Stretching zero-point energy of 1,1-dichloropropene

Consider the 8 bonds of 1,1-dichloropropene (SMILES CC=C(Cl)Cl), leaving out all other motion: 1 is C–Cl (1.743 Å, a = 1.75 Å⁻¹); 2 is C–C (1.339 Å, a = 1.86 Å⁻¹); 3 is C–C (1.497 Å, a = 1.75 Å⁻¹); 4 is C–Cl (1.744 Å, a = 1.76 Å⁻¹); 5 is C–H (1.095 Å, a = 1.92 Å⁻¹); 6 and 7 are C–H (1.104 Å, a = 1.95 Å⁻¹); 8 is C–H (1.098 Å, a = 1.92 Å⁻¹). With Δrᵢ a bond's extension and aᵢ its Morse parameter, let xᵢ = aᵢΔrᵢ ∈ ℝ, pᵢ = −i∂/∂xᵢ and yᵢ = 1 − exp(−xᵢ). Wilson's kinetic matrix and B3LYP/def2-SVP force constants, rounded and without couplings under 0.4%, give symmetric matrices g and f. In cm⁻¹, H = p·gp + y·fy, with

p·gp = 5.78p₁² + 9.72p₂² + 8.6p₃² + 5.84p₄² + 66.8(p₅² + p₈²) + 68.9(p₆² + p₇²) − 4.9p₁p₂ − 3.5(p₁p₄ + p₃p₈) − 5.5p₂p₃ − 5.1p₂p₄ − 4.3p₂p₅ − 4.4p₃p₅ − 3.4(p₃p₆ + p₃p₇) − 3.1p₆p₇ − 3.3(p₆p₈ + p₇p₈),
y·fy = 30100y₁² + 70000y₂² + 40600y₃² + 29300y₄² + 37900y₅² + 34400(y₆² + y₇²) + 37100y₈² + 6200y₁y₂ + 7400y₁y₄ + 4400y₂y₃ + 6100y₂y₄ + 520y₂y₅ − 790y₂y₈ + 320y₃y₄ + 1100y₃y₅ + 1700(y₃y₆ + y₃y₇) + 700y₃y₈ + 530y₆y₇.

Bound its lowest eigenvalue E. All claims are about this model, not about experiment.

Bounds, including any figure marked "at least", are rounded outwards (lower ones down, upper ones up); within lower bounds, ε and d·η/2 are rounded up. The percentages below come from the printed numbers.

Uncoupled, each bond would be a Morse oscillator with energy √(gᵢᵢfᵢᵢ) − gᵢᵢ/4, in all 415.662 + 822.434 + 588.748 + 412.197 + 1574.438 + 2·1522.307 + 1557.555 = 8415.648. Since |2gᵢⱼpᵢpⱼ| ≤ ε(gᵢᵢpᵢ² + gⱼⱼpⱼ²) for ε = |gᵢⱼ|/√(gᵢᵢgⱼⱼ), and likewise for f, paying for the cross terms leaves the shares (0.371, −0.052, 0.393, 0.359, 0.823, 0.882, 0.882, 0.876) of the gᵢᵢ and (0.807, 0.808, 0.882, 0.802, 0.979, 0.969, 0.969, 0.982) of the fᵢᵢ. With a share that is negative, this way of separating the bonds gives no useful bound.

Completing a square with any vector field F(x) gives p·gp ≥ div F − F·g⁻¹F. Take F = N(y − η) for a matrix N with diagonal d, so that div F = Σdᵢ(1 − yᵢ), and put η = f⁻¹d/2. What remains is a quadratic form, and

E ≥ tr N − d·η/2 whenever f − Nᵀg⁻¹N ⪰ 0.

For N = diag(221.8, 398.7, 338.4, 216.9, 1459.5, 1467, 1467, 1484.2) that matrix has the pivots 17500, 39300, 23000, 14800, 2970, 2550, 2120, 6.19, and E ≥ 7053.5 − 61.43. The choice N = √(gf) makes the matrix vanish. Its trace is half the sum of the harmonic frequencies 573.9, 886.7, 1097.7, 1701.4, 3029.4, 3101.5, 3173.1, 3186.0, which before their rounding is at least 8374.85. It has d = (386.06, 795.34, 571.44, 381.46, 1589.56, 1538.71, 1538.71, 1573.58) and η = (0.00524, 0.00509, 0.00535, 0.00529, 0.0209, 0.0221, 0.0221, 0.0212), whose unrounded values give d·η/2 ≤ 72.79.

From above, take the product of exp(−bᵢ(1 − mᵢ)xᵢ + bᵢyᵢ), with b = (72.16, 84.86, 68.71, 70.83, 23.82, 22.34, 22.34, 23.57) and means ⟨y⟩ = m = (0.00568, 0.00526, 0.00558, 0.00576, 0.0209, 0.0221, 0.0221, 0.0212). Its energy is 4171.76 (kinetic) + 4172.16 (variances) + 73.59 (m·fm). Ritz's method multiplies it by polynomials in y. Each distance below is to the best opposite bound, 8302.06 or 8302.68, relative to the anharmonic correction 72.79.

method | bound | distance | time
N diagonal | ≥ 6992.07 | 1800% | 40 ms
N on bonds that meet (32 entries) | ≥ 8266.9 | 49% | 90 ms
N full (64 entries) | ≥ 8302.06 | 0.85% | 40 ms
degree 0 (1 function) | ≤ 8417.6 | 159% | 50 ms
degree 2 (45 functions) | ≤ 8316.0 | 19% | 60 ms
degree 4 (495 functions) | ≤ 8304.3 | 3.1% | 100 ms
degree 6 (3003 functions) | ≤ 8302.68 | 0.85% | 200 ms

So 8302.06 ≤ E ≤ 8302.68 for 1,1-dichloropropene, and the uncoupled value is too high by at least 110.

Forcing some entries of N to zero, and maximizing its trace again, shows what the 5 kinds of pair with the largest |NᵢⱼNⱼᵢ| are worth; the loss is the fall in the lower bound. Couplings are relative to the geometric mean of the diagonal, and the correlation of the y's is the Ritz state's.

pairs | bonds | in g | in f | correlation | loss
(2,3) | C–C, C–C | −0.301 | 0.041 | −0.178 | 170
(2,4) | C–C, C–Cl | −0.338 | 0.067 | −0.202 | 180
(1,2) | C–Cl, C–C | −0.327 | 0.068 | −0.197 | 170
(1,4) | C–Cl, C–Cl | −0.301 | 0.125 | −0.249 | 110
(2,5) | C–C, C–H | −0.084 | 0.005 | −0.044 | 58

For other masses, recalculate the full N, and the Ritz value at degree 6 with b and m adapted to the new g. A deuteron on bond 5 makes g₅₅ = 35.99 and 7882.36 ≤ E ≤ 7883.02. A deuteron on bond 6 makes g₆₆ = 37.12 and 7899.07 ≤ E ≤ 7899.69. A deuteron on bond 8 makes g₈₈ = 35.99 and 7889.75 ≤ E ≤ 7890.36. In this model deuterium therefore prefers bond 5 (C–H), by at least 6.7 cm⁻¹.

Gaps and ratios use the printed bounds unless stated. Intermediate decimals and uncertified values are each rounded from full precision. The final lower bound is that of the full N, kept to eight decimals.